Flux 0 or π in the infinite-U Hubbard model on a chain with four-rings and three sites per cell

Spin-½ electrons move on an infinite one-dimensional lattice with sites A, B and C in each cell, and the operators c are projected so that no site is doubly occupied. Each cell's bonds, with the far end's cell offset in brackets, are of three types:
  α: A–B, A–C
  β: A–A(1)
  γ: B–C(1)
Coordination numbers are 4 for A, and 2 for B and C.

  H = −Σ_bonds t T_ij,

with T_ij = Σ_σ (c†_iσ c_jσ + h.c.) and n_i = n_i↑ + n_i↓. Here t = 1. In a second model t has the opposite sign on A–A(1), in every cell. Which has the lower ground-state energy per site e, at n = 1/6, 1/3, 1/2, 2/3 and 5/6 electrons per site?

Bounds are rounded outwards (lower ones down, upper ones up), and a tiny safety margin can shift even round values. Gaps come from the printed numbers.

Only the product of signs around a ring matters. The mean diagonal element of the k-th power of the matrix −t_ij sums closed walks of k steps. For k = 2 to 6 it is 8/3, 0, 16, 0 and 344/3 in the first model, and 8/3, 0, 32/3, 0 and 152/3 in the second, so rings of four sites tell them apart.

Lower bounds come from Anderson's argument. In a symmetry-averaged state equivalent terms have equal means, so one cell of H − μ Σ n_i has the same mean as any cluster operator h with the same total coefficient for each type of term. That mean is at least the lowest level of h over all particle numbers. The equivalent sites are B ~ C. In the second model the symmetries may change signs of c, so within a type a hopping on a reversed bond counts with a minus sign. The coefficients are optimized on the sites A0 B0 C0 A1 C1, and then on A0 B0 A1 B1 C1 A2 B2 C2 A3 C3, there with T_ij and S_i·S_j allowed on further pairs (S_i the spin at i), in 7 s a point. Sites are named by position, so B1 is site B of cell 1. Upper bounds are from matrix-product states of bond dimension up to 56. The gap between the two is given relative to the energy that the upper bound gains over uncorrelated sites, filled at random. These have energy 0.

For the first model at n = 1/2, with sites numbered from 1 as listed, the coefficients on five sites, at μ = 0.16, round to
  h = −0.98 T_12 − 0.69 T_13 − 0.33 T_45 − T_14 − T_25 − 0.08 n_1 − 0.08 n_4 − 0.16 n_2 − 0.16 n_5.
With 0, 1, 2, … electrons the lowest levels are about 0.00, −1.91, −2.828, −2.829, −2.17, −0.48. The proved minimum gives e ≥ [−2.8287 + 0.16 × 1.5]/3 = −0.8629. A separate certificate, not shown, has less rounded coefficients, and its own minimum over all particle numbers gives −0.8628.

For the second, the coefficients on five sites, at μ = −0.23, round to
  h = −0.99 T_12 − 0.71 T_13 − 0.3 T_45 + T_14 − T_25 + 0.12 n_1 + 0.11 n_4 + 0.23 n_2 + 0.23 n_5.
The levels are about 0.00, −1.52, −2.233, −2.229, −1.24, 0.69. The proved minimum gives e ≥ [−2.2334 − 0.23 × 1.5]/3 ≥ −0.8595. A separate certificate with less rounded coefficients gives −0.8588.

The table's other lower bounds, including all those on 10 sites, come from separate certificates that are not shown. Unless stated otherwise, what follows uses the better lower bound in each row.
n | model | lower bound, 5 sites | lower bound, 10 sites | upper bound | gap
1/6 | first | −0.5001 | −0.4469 | −0.4289 | 4.2%
1/6 | second | −0.4271 | −0.3746 | −0.3634 | 3.1%
1/3 | first | −0.7562 | −0.6761 | −0.6618 | 2.2%
1/3 | second | −0.6873 | −0.6335 | −0.6314 | 0.33%
1/2 | first | −0.8628 | −0.7580 | −0.7417 | 2.2%
1/2 | second | −0.8588 | −0.7726 | −0.7496 | 3.1%
2/3 | first | −0.7315 | −0.6528 | −0.6454 | 1.1%
2/3 | second | −0.7453 | −0.6742 | −0.6616 | 1.9%
5/6 | first | −0.5001 | −0.4311 | −0.4175 | 3.3%
5/6 | second | −0.4869 | −0.4303 | −0.4117 | 4.5%

The second energy minus the first lies, at
  n = 1/6: between −0.3746 + 0.4289 = 0.0543 and −0.3634 + 0.4469 = 0.0835, so the first model is lower.
  n = 1/3: between −0.6335 + 0.6618 = 0.0283 and −0.6314 + 0.6761 = 0.0447, so the first model is lower.
  n = 1/2: between −0.7726 + 0.7417 = −0.0309 and −0.7496 + 0.7580 = 0.0084, so these bounds do not decide. The trial energies differ by −0.0079.
  n = 2/3: between −0.6742 + 0.6454 = −0.0288 and −0.6616 + 0.6528 = −0.0088, so the second model is lower.
  n = 5/6: between −0.4303 + 0.4175 = −0.0128 and −0.4117 + 0.4311 = 0.0194, so these bounds do not decide. The trial energies differ by 0.0058.
The 5-site bounds already decide n = 1/6. By continuity the two energies cross between n = 1/3 and 2/3.